Exactly solvable pieces for the SU(3) Heisenberg model on a bond-depleted triangular lattice, J = (1/2, 1/3, 1/2, 1)

SU(3) spins, each with three colours, sit on an infinite triangular lattice with 2/9 of its bonds removed. Its 2D cell has six sites (A1 to A4, B1, B2), and B2(1,0) is B2 shifted by (1,0) cells. Each cell's 14 bonds form four symmetry classes:
class 1, J₁ = 1/2: A1–B2(1,0), A2–B2, A3–B1, A4–B1(−1,−1) (making three-site paths)
class 2, J₂ = 1/3: A1–A3, A1–A3(1,0), A2–A4, A2–A4(1,0) (making chains)
class 3, J₃ = 1/2: A1–A2, A3–A4(0,1) (making dimers)
class 4, J₄ = 1: A1–B1, A2–B1(0,−1), A3–B2, A4–B2 (making three-site paths)
H = Σ J Pᵢⱼ counts each bond once, and Pᵢⱼ swaps two sites' colours. Bound the ground-state energy per site, e.

Decimal bounds are rounded outwards (lower ones down, upper ones up). Gaps and percentages come from the printed numbers.

Let pₖ be the mean of ⟨P⟩ over class k. The classes have 2/3, 2/3, 1/3 and 2/3 bonds per site, so e = (1/3)p₁ + (2/9)p₂ + (1/6)p₃ + (2/3)p₄. An operator inequality on a small piece, averaged over its symmetry copies, constrains p₁, p₂, p₃ and p₄ in any state. Minimizing e under such constraints gives a lower bound. A piece's sites are numbered as listed. The sum C of all swaps within a set equals Σ (column − row) over the boxes of its Young diagram, which has at most three rows, and subsets' diagrams combine by the Littlewood–Richardson rule. Diagrams are given by row lengths, in the order of the C terms.

Single bonds allow −1 ≤ p₁, p₂, p₃, p₄ ≤ 1, so e ≥ −25/18, with the optimum p = (−1, −1, −1, −1).

Stars.
(a) On the three-arm star {A1, A2, A3, B1}, P₁₂+P₁₃+P₁₄ = C(1…4) − C(2…4) has minimum −2, at [2,1,1] [2,1] (C = −2, 0), and next −1, at [3,1] [3] (C = 2, 3). Its bonds 1–3 (class 2), 1–2 (class 3) and 1–4 (class 4) give p₂ + p₃ + p₄ ≥ −2, which the last optimum's −3 violates.
(b) The three-arm star {B1, A1, A3, A2(0,1)} has the levels of (a). Its bonds 1–3 (class 1) and 1–2, 1–4 (class 4) give p₁ + 2p₄ ≥ −2, which the last optimum's −3 violates.
(c) On the four-arm star {B1, A1, A3, A2(0,1), A4(1,1)}, P₁₂+P₁₃+P₁₄+P₁₅ = C(1…5) − C(2…5) has minimum −2, at [2,2,1] [2,2] (C = −2, 0) and [3,1,1] [3,1] (C = 0, 2), and next −1, at [4,1] [4] (C = 5, 6). Its bonds 1–3, 1–5 (class 1) and 1–2, 1–4 (class 4) give 2p₁ + 2p₄ ≥ −2, which the last optimum's −4 violates.
(d) The four-arm star {A1, A2, A3, B1, A3(1,0)} has the levels of (c). Its bonds 1–3, 1–5 (class 2), 1–2 (class 3) and 1–4 (class 4) give 2p₂ + p₃ + p₄ ≥ −2, which the last optimum's −4 violates.
By (a), (b), (c) and (d), e = (1/9)(p₂ + p₃ + p₄) + (1/6)(p₁ + 2p₄) + (1/12)(2p₁ + 2p₄) + (1/18)(2p₂ + p₃ + p₄) ≥ −2/9 − 1/3 − 1/6 − 1/9 = −5/6, now at p = (0, 0, −1, −1).

Simplices gain nothing, as p = (0, 0, −1, −1) still satisfies the one inequality kept for these pieces: p₁ + p₂ + p₄ ≥ −3, from equal weights on the triangle {A1, A3, B1}.

Complete multipartite pieces.
(e) On the square {A1, B2, A2, A3} (opposite corners first), P₁₃+P₁₄+P₂₃+P₂₄ = C(1…4) − C(3,4) − C(1,2) has minimum −2, at [2,1,1] [2] [1,1] (C = −2, 1, −1) and [2,2] [2] [2] (C = 0, 1, 1), up to swapping like groups of sites, and next 0, for example at [2,1,1] [1,1] [1,1] (C = −2, −1, −1). Its bonds 2–3 (class 1), 1–4 (class 2), 1–3 (class 3) and 2–4 (class 4) give p₁ + p₂ + p₃ + p₄ ≥ −2, which the last optimum's −2 just meets.
They gain nothing, as p = (0, 0, −1, −1) still satisfies the one inequality kept for these pieces.

Pieces with weighted inner bonds gain nothing, as p = (0, 0, −1, −1) still satisfies all 24 inequalities kept for these pieces, which aren't listed here.

Trial states give upper bounds.
A group of n sites, antisymmetrized in n colours, has P = −1 inside. Between groups of n and m sites with s colours in common, ⟨P⟩ = s/(nm).
Colour {A1} with 1, {A2, B1(0,−1)} with 2,3, {A3, B2} with 2,3 and {A4} with 1, and repeat in every cell. Then p₁ = (2 × 0 + 2 × 1/2)/4 = 1/4, p₂ = 0, p₃ = 0 and p₄ = (2 × (−1) + 2 × 0)/4 = −1/2, so e ≤ −1/4 = −0.25.
Colour {A1, B1, A2(0,1)} with 1,2,3 and {A3, A4, B2} with 1,2,3, and repeat in every cell. Then p₁ = 1/3, p₂ = 1/3, p₃ = 1/3 and p₄ = −1, so e ≤ −23/54 < −0.4259.
Random colours have e = 25/54, and the second state gains 8/9 on that.

Each row keeps the pieces above it, except in the last column. Gaps run from the exact fractions above to the −23/54 of the second state, relative to that gain.
pieces added | inequalities kept for these pieces (the strongest for each left side) | e ≥ | gap | e ≥ from these and single bonds
single bonds | 8 | −1.3889 | 108% | −1.3889
stars | 23 | −0.8334 | 46% | −0.8334
simplices | 1 | −0.8334 | 46% | −1.3889
complete multipartite pieces | 1 | −0.8334 | 46% | −1.0556
pieces with weighted inner bonds | 24 | −0.8334 | 46% | −1.3889
The last column also rests on:
  for complete multipartite pieces, e = (1/6)p₁ + (1/18)p₂ + (1/2)p₄ + (1/6)(p₁ + p₂ + p₃ + p₄) ≥ −1/6 − 1/18 − 1/2 − 1/3 = −19/18
Of the inequalities kept in all rows together, 43 aren't printed above, as no bound in the table needs them.

So −0.8334 ≤ e ≤ −0.4259. The second state leaves slack 5/3 in (a), 1/3 in (b), 2/3 in (c) and 2 in (d). Multiplied by 1/9, 1/6, 1/12 and 1/18, that is 45%, 14%, 14% and 27% of the gap of 11/27. With e ≤ −23/54, single bonds and the lettered inequalities force p₄ ≤ 0.260.

Varying J₂ alone also uses:
  2p₂ + p₄ ≥ −2, from equal weights on the three-arm star {A1, A3, B1, A3(1,0)}
  p₁ + 2p₂ + p₄ ≥ −2, from equal weights on the four-arm star {A1, A3, B1, A3(1,0), B2(1,0)}
The bound is then a broken line:
J₂ | optimal p | e ≥
0 to 1/2 | (0, 0, −1, −1) | −5/6
1/2 to 2 | (0, −1/2, 0, −1) | −2/3 − (1/3)J₂